Freezing one spin at a time: a lower bound for a seven-site piece of the square lattice in the Hubbard model

The sites, with one orbital each, lie on a square grid:

 1   2
 3   4   5
     6   7

The eight nearest-neighbour bonds are 1–2, 3–4–5, 6–7, 1–3, 2–4, 4–6 and 5–7. The Hamiltonian is H = −t Σ hᵢⱼ + U Σ nᵢ↑nᵢ↓, where hᵢⱼ = Σσ (c†ᵢσ cⱼσ + h.c.) hops along a bond. Here t = 1 and U = 2, so energies are in units of t.

We bound E₀, the lowest energy of this finite lattice model with four electrons, from below using only 7×7 matrices.

Bounds are rounded outwards (lower ones down, upper ones up), unless marked “about”. Gaps and percentages come from the printed numbers.

The one-electron levels are ±2.449, ±1.414 and 0 (three times), so four free electrons close a shell below a gap of 1.414. Minimizing the one-body part and the interaction separately gives about −7.73. From above, the best determinant found gives −6.5665 and a Lanczos vector of spin 0 over 441 determinants gives E₀ ≤ −6.8296, a correlation energy of 0.2631.

Every multiplet has a state with two electrons of each spin. Write H = H↑ + H↓, where H↑ has the up spins' one-body terms and half of the interaction. The down electrons don't move in H↑ (a Falicov–Kimball model), so its minimum is found by freezing them on two sites, raising those by 1, and filling the lowest two levels. H↓ has the same minimum. There are 21 patterns, in 7 symmetry classes, and all were bounded in interval arithmetic in <0.01 s. A bond is cut if just one of its ends holds a frozen electron.

frozen on | equivalent patterns | bonds cut | moving electrons there | energy ≥
{2, 5} | 4 | 4 | 0.26 | −3.5004
{1, 5} | 4 | 4 | 0.30 | −3.4353
{2, 3} | 2 | 4 | 0.37 | −3.4298
{1, 2} | 4 | 2 | 0.31 | −3.4247
{2, 4} | 4 | 4 | 0.35 | −3.4027
{1, 7} | 1 | 4 | 0.43 | −3.3235
{1, 4} | 2 | 6 | 0.46 | −3.3110

With {2, 5} frozen, the filled levels are −2.253 and −1.247, and the next is 0.000. Before rounding, the filled levels add up to the table's first energy, so E₀ ≥ 2×(−3.5004) = −7.0008. That closes 81% of the distance from −7.73 to the upper bound and leaves 65% of the correlation energy.

Nothing yet makes the frozen and the moving electrons share one density, as the two spins do at Sᶻ = 0 in any multiplet. Adding Σ wᵢ(nᵢ↑ − nᵢ↓) to H↑ and subtracting it from H↓ leaves H unchanged, and keeps the halves mirror images. A moving electron now pays wᵢ and a frozen one −wᵢ. The table gives mean densities per spin and site for the pattern above, each rounded on its own, and tuned values of w, with w₁ = 0.

equivalent sites | frozen | moving | trial state | w
1, 7 | 0 | 0.36 | 0.32 | 0
2, 3, 5, 6 | 1/2 | 0.23 | 0.26 | −0.06
4 | 0 | 0.36 | 0.32 | 0.03

lowest patterns now | bonds cut | filled levels' sum ≥ | Σw over the pattern | energy ≥
{2, 4} | 4 | −3.4574 | −0.03 | −3.4274
{1, 5} | 4 | −3.4862 | −0.06 | −3.4262
{2, 5} | 4 | −3.5459 | −0.12 | −3.4259
{1, 2} | 2 | −3.4752 | −0.06 | −3.4152
{1, 4} | 6 | −3.3726 | 0.03 | −3.4026
{1, 7} | 4 | −3.3838 | 0 | −3.3838

So E₀ ≥ 2×(−3.4274) = −6.8548, and the gap shrinks by 85%, to 9.6% of the correlation energy. For other U and electron numbers N the same steps give:

U | N | a lowest pattern at w = 0 | bonds cut | E₀ ≥ | with tuned w | E₀ ≤ (determinant)
−4 | 4 | {1, 4} | 6 | −11.939 | −11.721 | −10.761
0.5 | 4 | {2, 5} | 4 | −7.498 | −7.459 | −7.436
4 | 4 | {2, 5} | 4 | −6.606 | −6.378 | −5.475
8 | 4 | {2, 5} | 4 | −6.206 | −5.950 | −4.471
16 | 4 | {2, 5} | 4 | −5.895 | −5.672 | −4.045
2 | 2 | {1} | 2 | −4.787 | −4.627 | −4.545
2 | 6 | {2, 3, 5} | 6 | −6.499 | −6.343 | −5.685
2 | 8 | {1, 2, 4, 7} | 6 | −4.499 | −4.343 | −3.685
2 | 10 | {1, 2, 4, 5, 7} | 4 | −1.001 | −0.855 | −0.566